CH₃ torsion in fluoro(methyl)silane: the A–E splitting

The CH₃ group of fluoro(methyl)silane (SMILES C[SiH2]F) turns about its C–Si bond. In cm⁻¹, on 2π-periodic functions,

H = −5.84 d²/dφ² + V, V = 534(1 − cos 3φ)/2 + 2(1 − cos 6φ)/2.

V was fitted to MP2/def2-TZVPP energies along a relaxed scan, and F = 5.84 comes from the reduced moment of inertia; the rounded numbers define H.

H mixes the waves exp(imφ) only within a class of m modulo 3. Let E_A and E_E be the lowest levels for m ≡ 0 and m ≡ 1, and bound δ = E_E − E_A. All claims are about this model, not about experiment.

Bounds, including derived ones, are rounded outwards (lower ones down, upper ones up). Widths, ratios and the difference of two Ritz values come from the printed numbers.

With c = cos 3φ, V = 269 − 267c − 2c² ≥ 0. The positive function exp(bc) has local energy Hψ/ψ = V + 52.56(bc − b²(1 − c²)). At b = 1.47 that is 155.4231 − 189.7368c + 111.5769c², least at c = 0.850, so by Barta's inequality both levels are at least 74.76.

In plane waves the diagonal is 5.84m² + 268, and m is coupled to m ± 3 by −133.5 and to m ± 6 by −0.5. For E_E keep the 5 waves m = −5, −2, 1, 4, 7, whose diagonal entries are 414, 291.36, 273.84, 361.44, 554.16. The lowest eigenvector of this block is about (0.237, 0.584, 0.672, 0.375, 0.107), and gives E_E ≤ 83.20.

Since V ≥ 0 and E_E ≤ 83.2, on the omitted waves H − E_E is at least the diagonal matrix 5.84m² − 83.2, which is 290.56 at m = −8, 500.8 at m = 10, 623.44 at m = −11 and 903.76 at m = 13, and larger beyond. Eliminating them (a Schur complement) therefore takes at most Σₘ H_am H_mb/(5.84m² − 83.2) from the block, as a matrix in a and b. The corners lose 133.5²/290.56 + 0.5²/623.44 = 61.338 at m = −5 and 133.5²/500.8 + 0.5²/903.76 = 35.588 at m = 7; the off-diagonal entries beside them lose 0.230 and 0.133, and the diagonal loses 0.000860 at m = −2 and 0.000499 at m = 4. With 78.48 subtracted from its diagonal, the lowered block has the positive pivots 274.2, 147.7, 74.21, 41.18, 0.57. So E_E ≥ 78.48.

Keeping more waves of least |m| in each class gives:

waves | E_A | E_E | δ | width/final δ | time
1 | ≤ 268.0 | ≤ 273.9 | no bound | – | 1 ms
3 | [12, 104] | [−206, 107] | [−310, 95] | 110000 | 8 ms
5 | [79.65, 82.45] | [78.48, 83.20] | [−4.0, 3.6] | 2000 | 20 ms
7 | [80.806, 80.871] | [80.78, 80.92] | [−0.10, 0.12] | 58 | 30 ms
9 | [80.82256, 80.82330] | [80.8261, 80.8280] | [0.0028, 0.0055] | 0.71 | 40 ms
11 | [80.8226957, 80.8227001] | [80.826487, 80.826502] | [0.003786, 0.003807] | 0.0055 | 60 ms
13 | [80.822696256, 80.822696271] | [80.826489795, 80.826489849] | [0.003793524, 0.003793593] | 1.8×10⁻⁵ | 90 ms

With 1 wave the omitted floor, 52.56 at |m| = 3, is not above the rounded upper bound 268, so E_A has no Schur bound. Barta's bound misses E_A by 6.1, or 1600 times δ, and the Schur bound overtakes it with 5 waves. The two levels' brackets separate with 9 waves. The difference of two Ritz values is no bound: with 7 waves it is 0.049. For fluoro(methyl)silane the splitting is 113.72 to 113.73 MHz, 0.000650 of the free rotor's value 5.84 cm⁻¹.

Changing one thing at a time:

change | waves | E_A | δ | lower end/0.003793524
CD₃ (F = 3.21) | 17 | [60.628, 60.629] | [3.864×10⁻⁵, 3.865×10⁻⁵] | 0.0102
CT₃ (F = 2.33) | 19 | [51.904, 51.905] | [1.800×10⁻⁶, 1.801×10⁻⁶] | 0.000474
cos 6φ term dropped | 13 | [80.331, 80.332] | [0.00385724, 0.00385730] | 1.02
coefficient 534 lowered to 450 | 13 | [73.965, 73.966] | [0.009419, 0.009420] | 2.48
coefficient 534 raised to 610 | 15 | [86.573, 86.574] | [0.001753, 0.001754] | 0.462

Without the term in cos 6φ H is Mathieu's operator with q = 534/52.56 ≈ 10.1598. The deep-well formula 315.36·√(2/π)·q^(3/4)·exp(−4√q) gives 0.004157, which is 1.08 times the certified 0.00385724.

Gaps and ratios use the printed bounds unless stated. Intermediate decimals and uncertified values are each rounded from full precision. The final splitting is the row with 13 waves.